Delsarte–Yudin and Cohn–Woo three-point bounds for 26 particles on the sphere S⁷ with the Riesz repulsion 1/r⁴

N = 26 classical particles lie on the unit sphere in ℝ⁸, and r is the chord between two. The energy E sums 1/r⁴ over all 325 pairs, and E₀ is its minimum.

Bounds are rounded outwards (lower ones down, upper ones up). The percentages that pairs and triples leave or close come from the printed bounds, and shares of the slack are rounded so that they add up.

With t = x·y = 1 − r²/2, a pair has f(t) = 1/(2 − 2t)². The zonal polynomials of S⁷ are P₁ = t, P₂ = (8t² − 1)/7, P₃ = (10t³ − 3t)/7, P₄ = (40t⁴ − 20t² + 1)/21, … By the addition theorem, each structure factor S_k = 1 + (1/13) Σ_pairs P_k(t) is a sum of squares. For h = Σ c_k P_k,
E = 338 c₀ − 13 h(1) + Σ_pairs (f − h) + 13 Σ_(k≥1) c_k S_k,
so E₀ ≥ 338 c₀ − 13 h(1) if h ≤ f and c₁, c₂, … ≥ 0.

Where should h touch f? The uniform moments are ⟨t^j⟩ = 0, 1/8, 0, 3/80, … If S₁ to S_m vanished, a particle's 25 partners would have Σ t^j = 26⟨t^j⟩ − 1 = −1, 9/4, −1, −1/40, … up to j = m. Rule m, the Gauss or Radau quadrature for these sums, puts w partners at each root t of a polynomial. As f's derivatives are nonnegative, its Hermite interpolant there is an h ≤ f. Each has c_k ≥ 0, and proves E₀ ≥ 13 Σ w f. The last column is the rule's own 1 + Σ w P_(m+1)(t), which no real configuration can make negative. All entries are calculated from the unrounded t and w.
m | polynomial | t (w) | f(t) | lower bound | S_(m+1)
1 | 25t + 1 | −1/25 (25) | 0.2311 | 75.1 | −2.5
2 | (t + 1)(96t − 5) | −1 (2.19), 0.052 (22.81) | 0.06250, 0.2782 | 84.28 | −1.7
3 | 68t² + 28t − 5 | −0.546 (6.41), 0.135 (18.59) | 0.1046, 0.3338 | 89.38 | 1.1
At m = 4, the rule has a root outside (−1, 1). Rule 3 has S₅ = 1.8, S₆ = 0.77, S₇ = 0.60, S₈ = 1.2, S₉ = 1.1, and nothing negative up to k = 16, so by duality those degrees add nothing.

For an explicit h of degree 3, round the nodes to −0.5, −0.5, 0.1, 0.1 (doubled where h is tangent). Calculated unrounded and shown to 4 decimals, f's divided differences are
order 0: 0.1111, 0.1111, 0.3086, 0.3086
order 1: 0.1481, 0.3292, 0.6859
order 2: 0.3018, 0.5944
order 3: 0.4877
h = 0.1111 + 0.1481(t + 0.5) + 0.3018(t + 0.5)² + 0.4877(t + 0.5)²(t − 0.1)
= 0.2484 + 0.5231t + 0.7407t² + 0.4877t³
= 0.341 + 0.6694 P₁ + 0.6481 P₂ + 0.3414 P₃.
Here f − h = (t + 0.5)²(t − 0.1)² f⁽⁴⁾(ξ)/24 ≥ 0, h(1) = 2 and E₀ ≥ 89.2.

Could real particles follow rule 3? Call its shells A, B. The polynomials ℓ_a = Σ ℓ_ak P_k that are 1 on shell a and 0 on the others are 0.1976 − 1.4686 P₁, 0.8024 + 1.4686 P₁. Sums of their products would be uniform averages, so a pair in shell c, at t, would carry 26 Σ ℓ_ak ℓ_bk P_k(t)/n_k − ℓ_a(1)δ_bc − ℓ_b(1)δ_ac triangles with the other sides a and b, where n_k = 1, 8 counts harmonics. The table uses the unrounded t and ℓ.
ab on c | Gram determinant | count
AA on A | −0.222 | −0.272
AB on A | 0.465 | 5.682
BB on A | 0.645 | 12.909
AA on B | 0.465 | 1.959
AB on B | 0.645 | 4.451
BB on B | 0.951 | 13.14
The count is negative for AA on A. About one particle, each of its B partners would see others at azimuthal cosines −0.575 (×4.451), 0.119 (×13.14), so (from the unrounded values) their structure factors on S⁶ would start 0, 0, 0.26, 1.24, 1.74, 0.69.

For three distinct particles x, y, z let u = x·y, v = x·z, p = y·z − uv and q = (1 − u²)(1 − v²). The zonal polynomials of the azimuths about x become Q₀ = 1, Q₁ = p, Q₂ = (7p² − q)/6, Q₃ = (3p³ − pq)/2, Q₄ = (33p⁴ − 18p²q + q²)/16, Q₅ = (143p⁵ − 110p³q + 15pq²)/48, … Averaged over triples, M_k[i, j] = 24⟨u^i v^j Q_k⟩ + ⟨u^(i+j) (1 − u²)^k⟩ is positive semidefinite, by the same addition theorem, and the Gram determinant requires q ≥ p². A semidefinite program adds this up to total degree D, and interval arithmetic verifies its bound.
D | moments | nearest shells t (w) with w > 0.06, uncertified | lower bound | seconds
6 | 22 | −0.54 (6.3), −0.05 (1), 0.14 (17.7) | 89.511 | 0.1
8 | 40 | −0.57 (5.1), −0.34 (1.9), 0.14 (17.7), 0.34 (0.4) | 89.949 | 0.4
10 | 66 | −0.52 (7), 0.15 (18) | 89.981 | 1.9
12 | 101 | −0.52 (7), 0.15 (18) | no gain | 1.5
14 | 146 | −0.52 (7), 0.15 (18) | no gain | 6.7

The best of 1000 numerical descents has, numerically, 5 kinds of site (8 + 6 + 6 + 4 + 2), with t from −0.659 to 0.253. Its verified energy gives 89.981 ≤ E₀ ≤ 90.438. Random positions average 162.50, so the correlation energy (the amount that the upper bound saves) is 72.06. Pairs alone leave 1.5% of the correlation energy. Triples close 12.4% of that at D = 6, 53.8% at D = 8, 56.8% at D = 10, 56.8% at D = 12 and 56.8% at D = 14, leaving 0.63%.

At D = 8 the gain over pairs (uncertified) falls to 45% without M₀, 28% without M₁ and 63% without M₂. It stays above 95% without any one of q ≥ p², M₃ and M₄. At D = 10, S₁ to S₅ are 0, 0, 0.13, 1.0, 1.8 in the relaxed optimum (where 0 means under 10⁻⁴) and 3.7×10⁻⁵, 0.013, 0.083, 1.2, 1.6 in the trial. On the trial, the certificate's slack comes from penalized triangles (63%), M₁ (17%), M₂ (15%) and smaller terms (5%). No pair's slack can exceed the gap, so interval bounds on it show that a ground state has every r ≥ 0.72.